Order of two Bloch levels at k = (0, 1/2, 1) in a rhombohedral lattice with space group R3̄c

A particle in the infinite continuum has H = −∇² + V, with

V = −0.5 C₁
C₁ = cos(3x − 2y − z) − cos(3x − y + z) − cos(2x − 3y − z) + cos(2x + y + z) + cos(x − 3y + z) − cos(x + 2y − z)

The coordinates are the phases bᵢ·r of the conventional cell's reciprocal basis, so ∇² = ∂x² + ∂x∂y + ∂y² + 0.25∂z², with energies in units of ħ²b₁²/2m. Reciprocal vectors G = (h, j, l) have integer entries with j + l − h divisible by 3, and |G|² = h² + hj + j² + 0.25l².

At Bloch vector k = (0, 1/2, 1), sector A is even under (x, y, z) → (−x, −y, −z), and odd under (−x + y, y, z + π). Sector B is odd under (−x + y, y, z + π) and (−x, −y, −z). Bound their lowest levels, E_A and E_B, and Δ = E_B − E_A.

Bounds are rounded outwards (lower ones down, upper ones up), and each term in a sum's upper bound is rounded up. Percentages, and bounds on Δ for this V, come from the printed numbers.

Term by term V ≥ −(0.5×6) = −3, and subdividing the cell proves V ≥ v = −2.2.

Sector A has symmetrized waves of kinetic energy 0.5, 2, 2.75, …, of which six are needed.

function | kinetic energy t | mean square
f₁ = cos(y/2 + z) | 0.5 | 1/2
f₂ = cos(2x − 5y/2) − cos(2x + y/2) | 5.25 | 1
f₃ = cos(x − 5y/2 + 2z) − cos(x + 3y/2 − 2z) | 5.75 | 1
f₄ = cos(3x − 5y/2 − 2z) − cos(3x − y/2 + 2z) | 8.75 | 1
f₅ = cos(x − 7y/2) − cos(x + 5y/2) | 9.75 | 1
f₆ = cos(2x − 7y/2 − 2z) − cos(2x + 3y/2 + 2z) | 10.25 | 1

C₁f₁ = −(1/2) f₂ + (1/2) f₃ + (1/2) f₄ + (1/2) f₅ − (1/2) f₆
Vf₁ = 0.25 f₂ − 0.25 f₃ − 0.25 f₄ − 0.25 f₅ + 0.25 f₆

So f₁ has energy θ = 0.5, and squared couplings (after normalization) w₂ = 0.25²×2 = 0.125, w₃ = 0.25²×2 = 0.125, w₄ = 0.25²×2 = 0.125, w₅ = 0.25²×2 = 0.125 and w₆ = 0.25²×2 = 0.125. W = V − v is nonnegative with mean 2.2 in f₁, so Cauchy–Schwarz gives W ≥ |Wf₁⟩⟨Wf₁|/⟨f₁, Wf₁⟩ (Aronszajn). This rank-one term lifts the lowest level of −∇² + v from −1.7 to at least E, for any E between that and the next level, −0.2, at which Σ w/(t + v − E) ≤ 2.2²/(E + 1.7) − 2.2. At E = −0.21 the left side is 0.125/3.26 + 0.125/3.76 + 0.125/6.76 + 0.125/7.76 + 0.125/8.26 ≤ 0.039 + 0.034 + 0.019 + 0.017 + 0.016 = 0.125 and the right is at least 1.048, so E_A ≥ −0.21. V averages 0 in f₂, so f₁ + u f₂ has energy (0.5 + u + 10.5 u²)/(1 + 2 u²), and u = −0.052 gives E_A ≤ 0.48.

Sector B starts at t = 0.5, 0.75, 2, …, of which seven are needed.

function | t | mean square
g₁ = sin(y/2 + z) | 0.5 | 1/2
g₂ = sin(2x − 5y/2) + sin(2x + y/2) | 5.25 | 1
g₃ = sin(x − 5y/2 + 2z) + sin(x + 3y/2 − 2z) | 5.75 | 1
g₄ = sin(3x − 3y/2) | 6.75 | 1/2
g₅ = sin(3x − 5y/2 − 2z) + sin(3x − y/2 + 2z) | 8.75 | 1
g₆ = sin(x − 7y/2) + sin(x + 5y/2) | 9.75 | 1
g₇ = sin(2x − 7y/2 − 2z) + sin(2x + 3y/2 + 2z) | 10.25 | 1

C₁g₁ = −(1/2) g₂ + (1/2) g₃ + g₄ − (1/2) g₅ − (1/2) g₆ + (1/2) g₇
Vg₁ = 0.25 g₂ − 0.25 g₃ − 0.5 g₄ + 0.25 g₅ + 0.25 g₆ − 0.25 g₇

Here θ = 0.5, and w₂ = 0.25²×2 = 0.125, w₃ = 0.25²×2 = 0.125, w₄ = 0.5² = 0.25, w₅ = 0.25²×2 = 0.125, w₆ = 0.25²×2 = 0.125 and w₇ = 0.25²×2 = 0.125. Now W has mean 2.2, and E = −1.46 lies between −1.7 and −1.45. The sum is 0.125/4.51 + 0.125/5.01 + 0.25/6.01 + 0.125/8.01 + 0.125/9.01 + 0.125/9.51 ≤ 0.028 + 0.025 + 0.042 + 0.016 + 0.014 + 0.014 = 0.139, against 2.2²/0.24 − 2.2 ≥ 17.966, so E_B ≥ −1.46. V averages 0 in g₄, so g₁ + u g₄ has energy (0.5 − u + 6.75 u²)/(1 + u²), and u = 0.079 gives E_B ≤ 0.47.

So far −1.94 ≤ Δ ≤ 0.68, which leaves the order open. Now let P project on a sector's n functions of least kinetic energy, listed above or not. Ritz's upper bound ignores the rest. Schur's lower bound keeps the couplings to them, but lowers V to −2.2 among them. Aronszajn's lowers W = V + 2.2 ≥ 0 to WP(PWP)⁻¹PW, and also bounds the second level, which Temple's inequality needs.

sector | n | Ritz (upper) | Schur | Aronszajn | Temple | (upper − best lower)/splitting | time
A | 1 | 0.50 | −0.21 | −0.21 | no bound | 1886% | 5 ms
A | 3 | 0.50 | 0.35 | 0.36 | −1.59 | 372% | 5 ms
A | 8 | 0.50 | 0.35 | 0.36 | −0.02 | 372% | 5 ms
A | 19 | 0.450 | 0.392 | 0.395 | 0.156 | 146% | 7 ms
A | 44 | 0.40656 | 0.40604 | 0.40605 | 0.39973 | 1.4% | 13 ms
A | 99 | 0.406170 | 0.406092 | 0.406092 | 0.404692 | 0.21% | 34 ms
A | 218 | 0.40609814 | 0.40609793 | 0.40609793 | 0.40609126 | 0.00056% | 0.1 s
B | 1 | 0.50 | −1.46 | −1.46 | no bound | 5206% | 3 ms
B | 3 | 0.50 | 0.30 | 0.31 | no bound | 505% | 4 ms
B | 7 | 0.50 | 0.30 | 0.31 | −16.54 | 505% | 4 ms
B | 16 | 0.411 | 0.355 | 0.357 | −1.771 | 143% | 5 ms
B | 39 | 0.36915 | 0.36836 | 0.36838 | 0.30535 | 2.0% | 9 ms
B | 87 | 0.36876 | 0.36841 | 0.36842 | 0.33511 | 0.90% | 21 ms
B | 193 | 0.36844841 | 0.36844797 | 0.36844797 | 0.36836560 | 0.0012% | 82 ms

Hence −0.03765017 ≤ Δ ≤ −0.03764952, and B is lower. Among all the levels at this k (uncertified), E_A is band 2 and E_B is band 1.

First-order perturbation theory gives Δ = 0, missing the splitting. Second order gives 0.5 − 0.125/4.75 − 0.125/5.25 − 0.125/8.25 − 0.125/9.25 − 0.125/9.75 ≈ 0.408389 for A, which is provably too high, by about 6.1% of |Δ|. For B it gives 0.5 − 0.125/4.75 − 0.125/5.25 − 0.25/6.25 − 0.125/8.25 − 0.125/9.25 − 0.125/9.75 ≈ 0.368389, which is provably too low, by about 0.16% of |Δ|.

With λV in place of V, the two unrounded second-order sums predict Δ ≈ −0.04 λ².

λ | predicted | certified Δ
−1 | −0.0400 | [−0.0377, −0.0376]
0.25 | −0.00250 | [−0.00250, −0.00249]
0.5 | −0.0100 | [−0.00986, −0.00985]
1 | −0.0400 | [−0.0377, −0.0376]
2 | −0.160 | [−0.123, −0.122]
4 | −0.640 | [−0.182, −0.180]